Quantum Max Cut on a 4-regular graph with 9 vertices and 18 edges, with weights

On 9 qubits, hᵢⱼ = (1 − SWAPᵢⱼ)/2 projects on a singlet. Bound the top eigenvalue λ of Σ w hᵢⱼ over the 18 edges:
w = 3 on 1–3, 7–9
w = 2 on 1–2, 2–5, 2–8, 3–7, 4–5, 5–6, 5–8, 8–9
w = 1 on 1–4, 1–6, 2–3, 3–4, 4–9, 6–7, 6–9, 7–8

Bounds are rounded outwards (lower ones down, upper ones up). Percentages come from the printed bounds, and the share of λ that the matching achieves is rounded down.

Any state's score bounds λ from below. A maximum cut, {1,5,7,9} | {2,3,4,6,8}, misses 2–3, 2–8, 3–4, 7–9, and scores 23/2 as a product state. Singlets on the matching 1–3, 2–8, 4–5, 7–9 leave 1/4 on the other edges, and score 10 + 20/4 = 15.

From above, a star of d edges has Σh ≤ (d+1)/2, so the positive parts of 2⟨h⟩ − 1 form a fractional matching. Its dual, yᵢ + yⱼ ≥ w with y = 2 on {1,5,7,8} and 1 on {3,9} (0 elsewhere), gives λ ≤ (30 + 10)/2 = 20.

Squares of Hermitian operators are nonnegative, and expand by h² = h and {hᵢⱼ, hᵢₖ} = (hᵢⱼ + hᵢₖ − hⱼₖ)/2. Images are under (1 9)(2 8)(3 7)(4 6).
  (7 − 4(h₁₂ + h₁₃) − 2(h₁₄ + h₁₆))² = 49 − 24(h₁₂ + h₁₃) − 14(h₁₄ + h₁₆) − 8h₂₃ − 4(h₂₄ + h₂₆ + h₃₄ + h₃₆) − 2h₄₆, weight 2, 2 images
  (8 − 4(h₁₂ + h₁₃) − 2h₁₄ − 3h₁₆)² = 64 − 30(h₁₂ + h₁₃) − 17h₁₄ − 24h₁₆ − 8h₂₃ − 4(h₂₄ + h₃₄) − 6(h₂₆ + h₃₆) − 3h₄₆, weight 2, 2 images
  (7 − 4(h₁₃ + h₃₇) − 3h₃₄)² = 49 − 26(h₁₃ + h₃₇) − 21h₃₄ − 6(h₁₄ + h₄₇) − 8h₁₇, weight 3, 2 images
  (3 − 2(h₄₅ + h₅₆))² = 9 − 6(h₄₅ + h₅₆) − 2h₄₆, weight 26
  (3 − 2(h₁₂ + h₁₃ + h₂₃))² = 9 − 6(h₁₂ + h₁₃ + h₂₃), weight 8, 2 images
  (3 − 2(h₂₅ + h₂₈ + h₅₈))² = 9 − 6(h₂₅ + h₂₈ + h₅₈), weight 26
The weighted sum is ≥ 0, with constant 2×2×49 + 2×2×64 + 2×3×49 + 26×9 + 2×8×9 + 26×9 = 1358. Dropping non-edges, each coefficient of −h should reach 78w:
  1–2, 8–9: 2×24 + 2×30 + 8×6 = 156
  1–3, 7–9: 2×24 + 2×30 + 3×26 + 8×6 = 234
  1–4, 6–9: 2×14 + 2×17 + 3×6 = 80
  1–6, 4–9: 2×14 + 2×24 = 76, short by 2 each
  2–3, 7–8: 2×2×8 + 8×6 = 80
  2–5, 5–8: 26×6 = 156
  2–8: 26×6 = 156
  3–4, 6–7: 2×2×4 + 3×21 = 79
  3–7: 2×3×26 = 156
  4–5, 5–6: 26×6 = 156
Since h ≤ 1, λ ≤ (1358 + 4)/78 < 17.4616.

Diagonalization certifies 16.12891 ≤ λ ≤ 16.12892. Measured from the lower end, the stars are 24% off and these squares 8.3%. At level k of a hierarchy, a semidefinite program finds the best sum of squares of degree-k polynomials in Paulis or swaps:
  Pauli level 1 (20 moments): λ ≤ 21.6711, 34% off
  swap level 1 (218 moments): λ ≤ 16.4947, 2.3% off
  Pauli level 2 (218 moments, 0.2 s): λ ≤ 16.2423, 0.70% off
  swap level 1 plus products of two edges (887 moments, 2 s): λ ≤ 16.12892, <0.001% off

Uncertified ⟨h⟩ at swap level 1 (in brackets, the top eigenstate), for one edge of each symmetry class: 0.64 (0.65) on 1–2, 0.68 (0.75) on 1–3, 0.32 (0.30) on 1–4, 0.53 (0.39) on 1–6, 0.14 (0.06) on 2–3, 0.37 (0.36) on 2–5, 0.69 (0.68) on 2–8, 0.40 (0.31) on 3–4, 0.71 (0.64) on 3–7, 0.70 (0.71) on 4–5. The relaxation puts 12.191 on the 36 pairs within {1…9}, where a total spin ≥ 1/2 allows (9 − 1)(9 + 3)/8 = 12. That constraint alone gives 16.4343, closing 17% of the gap.

Total spin 9/2 scores 0. For each lower total spin S, the top eigenvalue, and its bound from swap level 1 with ⟨hS²⟩ = S(S+1)⟨h⟩ imposed:
  S = 7/2, irrep [8,1], dimension 9 − 1 = 8: x/2 ≈ 5.732, where x² − 16x + 52 = 0; bound 5.995
  S = 5/2, irrep [7,2], dimension 36 − 9 = 27: 10.990; bound 11.432
  S = 3/2, irrep [6,3], dimension 84 − 36 = 48: 15.013; bound 15.161
  S = 1/2, irrep [5,4], dimension 126 − 84 = 42: 16.129; bound 16.414
Only S = 1/2 has a bound reaching λ.

By the printed squares alone, the matching achieves 15/17.4616 ≥ 85.9% of λ.